Sharing out the kinetic energy in LiH₅⁷⁺ as a piece of the face-centred cubic lattice

Nuclei 1–6, of charges 3, 1, 1, 1, 1, 1, are fixed at (0,0,0), (0,1,1), (0,2,0), (1,0,1), (1,1,2) and (2,0,0), in units of 0.8/√2. An electron in ℝ³, at distances r₁, …, r₆ from them, has H = −½Δ − 3/r₁ − 1/r₂ − … − 1/r₆ in atomic units. How well do fragments of fewer than 6 nuclei bound its ground energy E from below?

Bounds are rounded outwards (lower ones down, upper ones up). Gaps, and the percentages of them closed, come from the printed bounds.

The point group Cs makes the sites within {2,4} and {3,6} equivalent. The distances are
site | to 1 | to 2 | to 3 | to 4 | to 5 | to 6
1 | 0 | 0.8 | 1.13 | 0.8 | 1.39 | 1.13
2 | 0.8 | 0 | 0.8 | 0.8 | 0.8 | 1.39
3 | 1.13 | 0.8 | 0 | 1.39 | 1.39 | 1.6
5 | 1.39 | 0.8 | 1.39 | 0.8 | 0 | 1.39

If H is an average of Hamiltonians with charges on fewer sites, E is at least the average of their ground energies, since H's ground state is a trial state for each of these fragments. If each fragment's weight is shared among its images under Cs, it's enough to match the total charges 3 on {1}, 2 on {2,4}, 2 on {3,6} and 1 on {5}. Single atoms do best with charge 8 each and the weights 3/8, 1/4, 1/4 and 1/8, which gives E ≥ −32. For more sites, a search with linear programs picks weights, and charges in steps of 0.5. Beyond pairs it skips some sets of sites, favouring the most spread out. Pairs are certified in spheroidal coordinates, larger fragments by Birman–Schwinger.

With nearest-neighbour pairs:
−½Δ − 6/r₁ − 2/r₂ (sites 0.8 apart) ≥ −20.53, weight 1/2
−½Δ − 2/r₂ − 6/r₃ (sites 0.8 apart) ≥ −20.53, weight 1/3
−½Δ − 2/r₂ − 6/r₅ (sites 0.8 apart) ≥ −20.53, weight 1/6
The charges add up: (1/2)(6) = 3 on {1}; (1/2)(2) + (1/3)(2) + (1/6)(2) = 2 on {2,4}; (1/3)(6) = 2 on {3,6}; (1/6)(6) = 1 on {5}. So E ≥ −(1/2)(20.53) − (1/3)(20.53) − (1/6)(20.53) ≥ −20.53.

With all pairs:
−½Δ − 4/r₁ − 4/r₂ (sites 0.8 apart) ≥ −14.14, weight 1/4
−½Δ − 4/r₁ − 4/r₃ (sites 1.13 apart) ≥ −12.07, weight 1/4
−½Δ − 4/r₁ − 4/r₅ (sites 1.39 apart) ≥ −11.16, weight 1/4
−½Δ − 4/r₂ − 4/r₆ (sites 1.39 apart) ≥ −11.16, weight 1/4
The charges add up: (1/4)(4) + (1/4)(4) + (1/4)(4) = 3 on {1}; (1/4)(4) + (1/4)(4) = 2 on {2,4}; (1/4)(4) + (1/4)(4) = 2 on {3,6}; (1/4)(4) = 1 on {5}. So E ≥ −(1/4)(14.14) − (1/4)(12.07) − (1/4)(11.16) − (1/4)(11.16) ≥ −12.14.

With triples:
−½Δ − 3/r₁ − 2/r₂ − 2/r₄ (sites 0.8, 0.8, 0.8 apart) ≥ −10.08, weight 2/9
−½Δ − 3/r₁ − 2.5/r₂ − 3/r₆ (sites 0.8, 1.13, 1.39 apart) ≥ −10.82, weight 4/9
−½Δ − 3/r₁ − 2/r₃ − 3/r₅ (sites 1.13, 1.39, 1.39 apart) ≥ −8.88, weight 1/3
The charges add up: (2/9)(3) + (4/9)(3) + (1/3)(3) = 3 on {1}; (2/9)(4) + (4/9)(2.5) = 2 on {2,4}; (4/9)(3) + (1/3)(2) = 2 on {3,6}; (1/3)(3) = 1 on {5}. So E ≥ −(2/9)(10.08) − (4/9)(10.82) − (1/3)(8.88) ≥ −10.01.

With quadruples:
−½Δ − 3/r₁ − 1/r₂ − 2/r₃ − 2/r₄ (sites 0.8, 1.13, 0.8, 0.8, 0.8, 1.39 apart) ≥ −10.44, weight 1/3
−½Δ − 3/r₁ − 1.5/r₂ − 1.5/r₅ − 2/r₆ (sites 0.8, 1.39, 1.13, 0.8, 1.39, 1.39 apart) ≥ −9.53, weight 2/3
The charges add up: (1/3)(3) + (2/3)(3) = 3 on {1}; (1/3)(3) + (2/3)(1.5) = 2 on {2,4}; (1/3)(2) + (2/3)(2) = 2 on {3,6}; (2/3)(1.5) = 1 on {5}. So E ≥ −(1/3)(10.44) − (2/3)(9.53) ≥ −9.84.

All 6 nuclei together, with 10 Sturmian shells each, give −9.773 ≤ E ≤ −9.714 in 1.9 s. Gaps are measured from −9.714.
fragments | site sets tried | lower | gap/(−E) | previous gap closed | added time
atoms | 4 | −32 | 229% | – | –
nearest-neighbour pairs | 4 | −20.53 | 111% | 51% | 0.6 s
all pairs | 9 | −12.14 | 25% | 78% | 0.3 s
triples | 9 | −10.01 | 3.0% | 88% | 26 s
quadruples | 7 | −9.84 | 1.3% | 57% | 21 s
About 18% of the last gap is slack in the fragments' own floors, judging by uncertified energies.

By weight, the chosen pairs are 1.18 apart, against 1.09 over all 15 pairs. Searching again without one pair and its equivalents takes −12.14 to −12.88 for {1,5}, −12.53 for {1,3}, −12.36 for {1,2} and −12.36 for {2,6}. The pair bound lets each fragment choose its own state, with these uncertified moments:
state | ⟨−½Δ⟩ | ⟨1/r⟩ at 1 | ⟨1/r⟩ at 2,4 | ⟨1/r⟩ at 3,6 | ⟨1/r⟩ at 5
{1,2}, charges 4, 4 | 7.40 | 2.69 | 2.69 | – | –
{1,3}, charges 4, 4 | 6.99 | 2.38 | – | 2.38 | –
{1,5}, charges 4, 4 | 7.20 | 2.29 | – | – | 2.29
{2,6}, charges 4, 4 | 7.20 | – | 2.29 | 2.29 | –
all 6 | 4.3 | 2.82 | 1.45 | 0.949 | 0.846
On average they pay 7.20 of kinetic energy for 19.3 of attraction, where the real state pays 4.3 for 14.0.

The nuclei repel by at least 24.73, so the −20.53 from nearest-neighbour pairs, unlike the atoms' bound, puts this geometry above −4.5, the energy of Li²⁺ and 5 distant bare nuclei.